Josephson array at offset charge 1/2 on the triangular bilayer: moment bootstrap

On the infinite triangular bilayer (one layer directly above the other), each site has a phase θ and an integer charge n = −i∂/∂θ. A site has 6 in-plane bonds and 1 interlayer bond. With ν = n − 1/2 and θ_ij = θ_i − θ_j,
H = ½ Σ ν_i² − 0.02 Σ_in-plane cos θ_ij − 0.02 Σ_interlayer cos θ_ij.
Bound the ground-state energy per site, e.

Bounds and proved ranges are rounded outwards (lower ends down, upper ends up). Gaps come from the rounded bounds.

A first lower bound is an uncertainty relation. Let C + iS = 0.02 Σ_in-plane exp i(θ − θ_j) + 0.02 exp i(θ − θ_interlayer) around a site, so that C² + S² ≤ 0.0196. For A = ν − iS, A†A ≥ 0 reads ν² ≥ C − S². A site's energy is at least ½ν² − ½C ≥ ½C² − 0.0098, so e ≥ −0.0098. Using instead ν² ≥ 1/4 and C ≤ 0.14 gives 0.055.

Trial states give the upper bounds 0.1063 from a mean-field product with ⟨n⟩ = 0.50 and |⟨exp iθ⟩| = 0.54; 0.1059 from a product of clusters of 4 sites.

The bootstrap works with the moments of a large periodic lattice's ground state, which stays a ground state when averaged over the space group, complex conjugation, the global phase and (θ, ν) → (−θ, −ν). Let 1 be a neighbour of site 0 across an in-plane bond and 2 be a neighbour across an interlayer bond, with a prime for another such neighbour, and average over the choices. Products are Weyl-ordered. Then
e = ½⟨ν²⟩ − 0.06⟨cos(θ₀ − θ₁)⟩ − 0.01⟨cos(θ₀ − θ₂)⟩.
Minimizing this under constraints that the ground state obeys gives a lower bound. For any operators O, the matrix ⟨O†O′⟩ is positive (positivity), and ⟨[H, O]⟩ = 0 (stationarity). As no O can lower the energy, the matrix G(O, O′) = ½⟨O†[H, O′] + O′†[H, O]⟩ is positive too (stability). For example,
⟨[H, ν₀ exp i(θ₀ − θ₁)]⟩ = −0.01 − 0.05⟨cos(θ₁ − θ₁′)⟩ − 0.01⟨cos(θ₁ − θ₂)⟩ − ⟨ν₀ν₁ cos(θ₀ − θ₁)⟩ + ⟨ν₀² cos(θ₀ − θ₁)⟩ + 0.01⟨cos(2θ₀ − 2θ₁)⟩ + 0.05⟨cos(2θ₀ − θ₁ − θ₁′)⟩ + 0.01⟨cos(2θ₀ − θ₁ − θ₂)⟩ = 0
⟨[H, ν₀ exp i(θ₀ − θ₂)]⟩ = −0.01 − 0.06⟨cos(θ₁ − θ₂)⟩ − ⟨ν₀ν₂ cos(θ₀ − θ₂)⟩ + ⟨ν₀² cos(θ₀ − θ₂)⟩ + 0.01⟨cos(2θ₀ − 2θ₂)⟩ + 0.06⟨cos(2θ₀ − θ₁ − θ₂)⟩ = 0
G(ν, ν) = 0.06⟨cos(θ₀ − θ₁)⟩ + 0.01⟨cos(θ₀ − θ₂)⟩
G(exp(iθ), exp(iθ)) = 1/2
G(ν exp(iθ), ν exp(iθ)) = 1/8 + (3/2)⟨ν²⟩ + 0.06⟨cos(θ₀ − θ₁)⟩ + 0.01⟨cos(θ₀ − θ₂)⟩
G(exp(iθ), ν exp(iθ)) = 1/4 + ⟨ν²⟩

The first rung is positivity for the operators 1, ν₀, and ν_j and exp ±iθ_0j for the 7 neighbours j of site 0. Later rungs add stationarity and stability, which grow with the moments in use, and these groups of operators (not counting any that the first rung has):
phases (26 operators): exp iθ within two steps
two-step (78 operators): exp iθ_ik for two-step paths ijk that contain site 0
doubles (14 operators): exp 2iθ_ij on bonds at site 0
kicks (44 operators): exp iθ_i times 1, ν_i, ν_j or exp iθ_ij on the same bonds
currents (28 operators): ν_i exp ±iθ_ij there
integers: ⟨O†N(N − 1)O′⟩ is positive for phase factors O, as N = n₀ or n₀ + n_j is a whole number
Each dual certificate is checked in interval arithmetic. Its residual is controlled by a priori bounds from ⟨ν²⟩ ≤ 0.40, which holds because e is at most the energy of n = 0.

Each row keeps the earlier constraints. Where there was a choice, the first column shows the gap that each candidate would leave, and the best was taken. Gaps to 0.1059 are relative to the best trial state's gain over the state n = 0, which is 1/8 − 0.1059 = 0.0191.
gap if added | added | moments | largest matrix | e ≥ | gap | seconds (other candidates excluded)
– | first rung | 17 | 23 | −0.0043 | 577% | 0.02
phases 577%, two-step 564%, doubles 570%, kicks 559%, currents 559%, integers 116%, stationarity 577%, stability 577% | integers | 115 | 23 | 0.0838 | 116% | 0.04
phases 116%, two-step 101%, doubles 94%, kicks 38%, currents 50%, stationarity 116%, stability 116% | kicks | 136 | 44 | 0.0987 | 38% | 0.09
phases 27%, two-step 38%, doubles 38%, currents 34%, stationarity 37%, stability 38% | phases | 162 | 62 | 0.1007 | 27% | 0.09
two-step 27%, doubles 27%, currents 22%, stationarity 27%, stability 27% | currents | 166 | 62 | 0.1017 | 22% | 0.1
two-step 22%, doubles 22%, stationarity 22%, stability 22% | two-step | 795 | 129 | 0.1017 | 22% | 1
doubles 22%, stationarity 22%, stability 21% | stability | 1194 | 129 | 0.1018 | 21% | 6
doubles 21%, stationarity 21% | stationarity | 1194 | 129 | 0.1018 | 21% | 6
– | doubles | 1278 | 143 | 0.1018 | 21% | 8
The last rung has 73 stationarity equations. Its gap is 559% without integers, 25% without currents, 22% without stability, 22% without two-step and still 21% without any one of stationarity, kicks, doubles or phases.

Some optimal moments of the first and last rungs follow. They are uncertified, and quantities at an optimum use their unrounded values. Extremizing a moment on the last rung, with the energy held below the best trial state's, proves a range for it. A dash marks a first-rung moment that isn't in e, or a range that wasn't calculated.
moment | first rung | last rung | proved range
⟨ν²⟩ | 0.009 | 0.253 | 0.250 to 0.264
⟨cos(θ₀ − θ₁)⟩ | 0.12 | 0.35 | 0.25 to 0.38
⟨cos(θ₀ − θ₂)⟩ | 0.14 | 0.35 | −0.10 to 0.46
⟨ν₀ν₁⟩ | – | −0.033 | –
⟨cos(2θ₀ − 2θ₁)⟩ | – | −0.006 | –
At the last optimum, G(exp(iθ), ν exp(iθ))² ≤ G(exp(iθ), exp(iθ)) G(ν exp(iθ), ν exp(iθ)) reads 0.503² ≤ 0.500 × 0.528. In all, 0.1018 ≤ e ≤ 0.1059.

With integers, kicks, phases, currents and two-step added, at other Josephson couplings:
factor | e ≥ | trial state's e | ⟨ν²⟩
1/4 | 0.1194 | 0.1205 | 0.2499 to 0.2534
1/2 | 0.1137 | 0.1158 | 0.2499 to 0.2582
2 | 0.0757 | 0.0841 | 0.249 to 0.305
4 | 0.015 | 0.033 | 0.25 to 0.39